Temple and Lehmann bounds for a potential that changes its power in the s wave

In the continuum in three dimensions, H = −∇² + V(r) (ħ = 1, mass ½), with V(r) = 0.5(1 + r²)^(3/4). Bound the lowest level E with ℓ = 0, using N-term polynomials in r times r e^(−0.9r) or in r² times r e^(−0.25r²) as reduced radial functions. Errors are relative to the kinetic energy.

Bounds are rounded outwards (lower ones down, upper ones up), and Temple's parameter ρ is rounded down. Errors and the gap come from the printed numbers.

Temple's bound, E ≥ ⟨H⟩ − σ²/(ρ − ⟨H⟩) with σ² = ⟨H²⟩ − ⟨H⟩², follows from (H − E)(H − ρ) ≥ 0. It needs a ρ above ⟨H⟩ and no higher than the rest of this sector's spectrum. Interval arithmetic shows V ≥ 11.8366 − 0.00025344/sinh²(0.16r) − 11.2832 sech²(0.16r). That Pöschl–Teller potential, a constant plus α²s(s − 1)/sinh²(αr) − α²b(b + 1) sech²(αr) with α = 0.16, s = 0.99 and b = 20.5, adds −α²(b − s − 2n)² to that constant for n nodes. It therefore has its second level at 11.8366 − (0.16·17.51)² ≈ 3.988, so take ρ = 3.98. For reference, node counting gives 2.120556840 < E < 2.120556841, with a kinetic energy near 0.749. The tables give the N-term Ritz upper bound, that state's variance and Temple bound, and Lehmann's lower bound. Brackets give errors from the middle of the node count's interval.

For u = r e^(−0.9r), Hu/u = 1.8/r − 0.81 + 0.5(1 + r²)^(3/4). ⟨1/r⟩ = 0.9 and ⟨(1 + r²)^(3/4)⟩ ≈ 3.00712, so ⟨H⟩ ≈ 2.31356. The square is 3.24/r² − 2.916/r + 0.6561 + 0.25(1 + r²)^(3/2) + 1.8(1 + r²)^(3/4)/r − 0.81(1 + r²)^(3/4), so ⟨H²⟩ ≈ 5.2488 − 2.6244 + 0.6561 + 3.2644 + 3.3614 − 2.4358 ≈ 7.471 and σ² ≈ 2.118. Temple subtracts 2.118/1.666 ≈ 1.271.
With u normalized and ru added, the matrices of 1, H and H² are S ≈ [[1, 1.66667], [1.66667, 3.7037]], H ≈ [[2.31356, 3.89852], [3.89852, 11.0711]] and G ≈ [[7.47053, 8.88895], [8.88895, 42.276]]. From the unrounded entries, Ritz's equation is λ² − 7.17632λ + 11.2483 ≈ 0. Lehmann's bound, the best Temple bound in the span, is the root below ρ of det(G − ρH − λ(H − ρS)), here λ² − 19.7187λ + 29.9248 ≈ 0.
N | Ritz | its σ² | its Temple bound | Lehmann
1 | 2.314 (26%) | 2.12 | 1.04 (144%) | 1.04 (144%)
2 | 2.313 (26%) | 2.26 | 0.95 (156%) | 1.656 (62%)
3 | 2.178 (7.7%) | 0.378 | 1.968 (20%) | 2.063 (7.7%)
4 | 2.1301 (1.3%) | 0.232 | 2.004 (16%) | 2.090 (4.1%)
6 | 2.1256 (0.67%) | 0.120 | 2.060 (8.1%) | 2.1127 (1.0%)
8 | 2.12083 (0.036%) | 0.0164 | 2.1120 (1.1%) | 2.1188 (0.23%)
At N = 8 (2.2 s), the Ritz state's innermost 1% of probability carries 78% of σ², and its outermost 1% carries 11%.

For u = r e^(−0.25r²), Hu/u = 1.5 − 0.25r² + 0.5(1 + r²)^(3/4). ⟨r²⟩ = 3 and ⟨(1 + r²)^(3/4)⟩ ≈ 2.7426732, so ⟨H⟩ ≈ 2.1213366. The square is 2.25 − 0.75r² + 0.0625r⁴ + 0.25(1 + r²)^(3/2) + 1.5(1 + r²)^(3/4) − 0.25r²(1 + r²)^(3/4), so ⟨H²⟩ ≈ 2.250000 − 2.250000 + 0.937500 + 2.258054 + 4.114010 − 2.806433 ≈ 4.503131 and σ² ≈ 0.003062. Temple subtracts 0.003062/1.859 ≈ 0.001647.
Adding r²u gives S ≈ [[1, 3], [3, 15]], H ≈ [[2.12134, 6.36287], [6.36287, 43.2348]] and G ≈ [[4.50313, 13.5152], [13.5152, 137.912]]. From the unrounded entries, Ritz's equation is λ² − 6.1462710λ + 8.5382404 ≈ 0. Lehmann's is λ² − 6.6950935λ + 9.6987604 ≈ 0.
N | Ritz | its σ² | its Temple bound | Lehmann
1 | 2.121337 (0.10%) | 0.003062 | 2.11968 (0.12%) | 2.11968 (0.12%)
2 | 2.121337 (0.10%) | 0.003064 | 2.11968 (0.12%) | 2.11982 (0.098%)
3 | 2.1205912 (0.0046%) | 0.000226 | 2.120469 (0.012%) | 2.120483 (0.0099%)
4 | 2.1205664 (0.0013%) | 0.0000786 | 2.120524 (0.0044%) | 2.120524 (0.0044%)
6 | 2.12055743 (0.000079%) | 7.45×10⁻⁶ | 2.1205534 (0.00046%) | 2.1205534 (0.00046%)
8 | 2.120556914 (9.8×10⁻⁶%) | 1.24×10⁻⁶ | 2.12055624 (0.000080%) | 2.12055625 (0.000079%)
At N = 8 (1.9 s), the Ritz state's innermost 1% of probability carries 14% of σ², and its outermost 1% carries 22%. The node count's ρ = 4.01 would take Lehmann's bound to 2.12055626 (0.000078%).

With ρ = 3.98, the tables give at best 2.12055625 ≤ E ≤ 2.120556914, a gap of 0.000089%.